Three proposed lower bounds for masses 3, 1 and ∞ and charges −1, −1 and 12

In the 3D continuum (ħ = 1), three particles with masses 3, 1 and ∞ and charges −1, −1 and 12 have
H = p₁²/6 + p₂²/2 + 1/r₁₂ − 12/r₁₃ − 12/r₂₃.
E is the bottom of the spectrum, with particle 3 fixed.
Test these claims.
(a) The exact ground state has ⟨1/r₁₂⟩ ≥ 1/(⟨r₁₃⟩ + ⟨r₂₃⟩), and 1s orbitals have ⟨r⟩ = 1/24 and 1/8, so E ≥ −288 + 1/(1/24 + 1/8).
(b) Particle 1 has at least −216, and screens particle 2's attraction from 12 to 11, so E ≥ −216 − 1·11²/2.
(c) The state exp(−36r₁₃ − 12r₂₃) minimizes the rest of H, and any change to it costs energy, so adding its repulsion gives E ≥ −288 + 171/16.

Final and intermediate bounds are rounded outwards (lower ones down, upper ones up) unless marked otherwise, with their coefficients rounded in the safe direction. The gap comes from the printed bounds.

1. A trial state. Any state's mean energy bounds E from above. Put r₁₂ = x + y, r₁₃ = x + z, r₂₃ = y + z, with volume r₁₂r₁₃r₂₃ dx dy dz. For the weight exp(−αx − βy − γz), let Π = αβγ. In units of 1/Π³, the overlap (the integral of 1) is 2(α + β + γ)(αβ + αγ + βγ) − 4Π, and the integral of 1/r₁₂ is 2α²β² + (α + β + γ)Π. By parts, ψ = e^(−F) has ⟨p²⟩ = ⟨∇²F⟩/2. Take ψ = exp(−13r₁₃/2 − 2r₂₃).
ψ² has (α, β, γ) = (13, 4, 17), Π = 884 and overlap 2·34·341 − 4·884 = 19652. 1/r₁₂ gives 2·52² + 30056 = 35464, 1/r₁₃ gives 2·221² + 30056 = 127738 and 1/r₂₃ gives 2·68² + 30056 = 39304.
Then p₁² gives (13/2)·127738 = 830297 and p₂² gives 2·39304 = 78608. The kinetic energy is (1/6)·830297 + (1/2)·78608 = 1066121/6 and the net attraction is −35464 + 12·127738 + 12·39304 = 1969040.
Multiplying the exponents by λ gives ⟨H⟩ ≤ 9.04167λ² − 100.195λ. At λ ≈ 5.541, E ≤ −100.195²/(4·9.04167) ≤ −277.57.

2. A bound that holds. Without 1/r₁₂ the ground state is exp(−36r₁₃ − 12r₂₃), at −216 − 72 = −288, and the next level is 54 higher. The bare ground state has ⟨r₁₂⟩ = 3/72 + 3/24 − (3·36² + 7·36·12 + 3·12²)/(2·48³) ≤ 0.1335, so by Cauchy–Schwarz 1/r₁₂ is at least 1/0.1335 times its projector. That lifts this one state and leaves the next level where it is.
E ≥ −288 + min(1/0.1335, 54) = −74896/267 ≥ −280.51.

3. The claims.
(a) comes to −282. That's true, as E ≥ −280.51, but the argument fails. Those radii belong to the bare orbitals, and nothing here bounds the exact state's.
(b) comes to −276.5, and is false: the trial state lies at least 1.07 below it. By Newton's theorem 1/r₂₃ is the most that a spherical cloud can repel, so this is an upper bound.
(c) comes to −277.32 (rounded down), and is false: the trial state lies at least 0.25 below it. A small change costs only at second order, and lowers the repulsion at first order. First-order perturbation theory is an upper bound.

Result: −280.51 ≤ E ≤ −277.57. The gap is 1.1% of the trial state's total binding, 277.57.